The vertical singlet–triplet gap of trans-cinnamic acid, by partitioning

trans-Cinnamic acid, C₉H₈O₂, has the SMILES OC(=O)/C=C/c1ccccc1, whose order numbers its heavy atoms. It is held planar, with these (y, z) in Å: O1 (−0.98, 4.27), C2 (0.07, 3.40), O3 (1.22, 3.78), C4 (−0.39, 2.00), C5 (0.51, 1.00), C6 (0.24, −0.44), C7 (1.33, −1.33), C8 (1.14, −2.71), C9 (−0.16, −3.23), C10 (−1.25, −2.36), C11 (−1.06, −0.98), H on O1 (−0.59, 5.16). The other hydrogens lie on the outer bisectors, with C–H = 1.09 Å. Ĥ is the Coulomb Hamiltonian of 8 of its 12 valence π electrons (70 electrons in all are frozen) in 8 orbitals: π₃² π₄² π₅² π₆² of Hartree–Fock (RHF) in 6-31G, and the lowest 4 of the 5 virtual π combinations closest to the STO-3G space. Its rounded integrals define a finite-basis problem, not the continuum one. Energies are in mEh, with totals counted from E(RHF) = −495.006 Eh. The Fock levels are π₃ −484 (46% on O1), π₄ −422 (28% on C5), π₅ −351, π₆ −322 (24% on C4), π₇ 128 (24% on C5), π₈ 221, π₉ 244 (25% on C2) and π₁₀ 351 (27% on C4). Percentages are uncertified weights of orbitals on atoms and, below, of vectors in excitations i → a of the RHF determinant (only the largest are listed). The active orbitals are then relaxed to minimize the mean energy of the two states below (CASSCF), and keep their names.

Bound G = E(triplet) − E(singlet) between the lowest states of each spin in these orbitals (labels in Cs), from growing sets of perturbatively selected configurations. Bounds are rounded outwards. Widths are taken from the printed bounds; other table entries, intermediate steps and diagnostics use unrounded values.

As an exception, the bounds on G come from the printed bounds on the two energies. The Ritz bound U is rounded up.

Each set starts from the heaviest configuration in its spin's lowest state, as found by an untimed diagonalization. The kept configurations give a Ritz bound U, with residual r. Replacing Ĥ's block among the others by anything smaller gives a lower bound, as a small Schur complement. Two choices are a flat floor q, and a scaled diagonal U + κ(D − U), with D each configuration's mean energy. The best q and κ are found from that whole block, and proved by Cholesky factorizations. For small r, the scaled bound is usually about U − e₂/κ, where e₂ = Σr²/(D − U) is the second-order correction.

The singlet (1764 ¹A′ states) starts from RHF's occupations. Its largest second-order terms are 11.3 (π₅² → π₈²), 5.86 (π₅ π₆ → π₈ π₉) and 5.00 (π₅ π₆ → π₇ π₈). With a residual norm of 235.56 and q = 163, the flat bound is 82.26 − √(80.74² + 235.56²) ≈ −166.8.
kept | ms | U | ‖r‖ | q | flat bound | e₂ | κ | scaled bound | state that limits κ
1 | 2300 | 1.6 | 236 | 163 | −166.8 | 70.2 | 0.30 | −141.2 | 25% π₆² → π₇²
6 | 4000 | −20.1 | 204 | 163 | −152.9 | 44.9 | 0.33 | −121.4 | 25% π₆² → π₇²
28 | 3300 | −52.1 | 154 | 163 | −169.1 | 21.9 | 0.40 | −115.3 | 23% π₅ → π₇
107 | 3200 | −73.1 | 77.4 | 163 | −108.0 | 3.66 | 0.42 | −83.1 | 21% π₅ → π₇
312 | 1500 | −77.0 | 31.9 | 175 | −82.3 | 0.597 | 0.47 | −78.4 | 30% π₅ → π₇
795 | 3200 | −77.687 | 7.58 | 277 | −77.875 | 0.0298 | 0.57 | −77.744 | 19% π₅ π₆² → π₇ π₉ π₁₀
With 312 kept, the scaled bound is 0.68 under the uncertified −77.719, and the flat one 4.6. Plain U − e₂ is no bound: with 1 kept it gives −68.6, above that −77.719.

The triplet (2352 ³A′ states) starts from π₆ → π₇. Left outside is a state that is 33% π₅ → π₈, too low for a useful κ. With a residual norm of 229.48 and q = 111, the flat bound is 139.78 − √(28.78² + 229.48²) ≈ −91.5.
kept | ms | U | ‖r‖ | q | flat bound | e₂ | κ | scaled bound | state that limits κ
1 | 2800 | 168.6 | 229 | 111 | −91.5 | – | – | – | 33% π₅ → π₈
7 | 4800 | 120.3 | 207 | 137 | −88.3 | 60.3 | 0.07 | −70.5 | 52% π₅ → π₇
34 | 5700 | 88.4 | 181 | 137 | −86.9 | 33.2 | 0.18 | −34.6 | 47% π₅ → π₇
132 | 5300 | 58.2 | 103 | 148 | −49.1 | 8.46 | 0.29 | 23.8 | 55% π₅ → π₇
399 | 3900 | 49.9 | 53.9 | 151 | −52.2 | 1.94 | 0.31 | 42.4 | 51% π₅ → π₇
1058 | 7300 | 47.72 | 14.4 | 617 | 47.30 | 0.116 | 0.58 | 47.49 | 7.2% π₃ π₅ π₆ → π₇ π₉ π₁₀
With 399 kept, the scaled bound is 5.2 under the uncertified 47.582, and the flat one 100. Plain U − e₂ is no bound: with 7 kept it gives 60.0, above that 47.582. Ignoring the signs outside the kept 399, as Gershgorin's discs do, would cut κ from 0.31 to −1.11.

Row by row, with the better lower bound, G lies in [−93.1, 309.8], [−50.4, 241.7], [17.5, 203.7], [96.9, 141.3], [119.4, 128.3] and [125.177, 125.464]. The last is [3.4062, 3.4141] eV, with a width of 0.23% of the uncertified |G| = 125.3 mEh. In this space the singlet is lower, as row 3 is the first to show.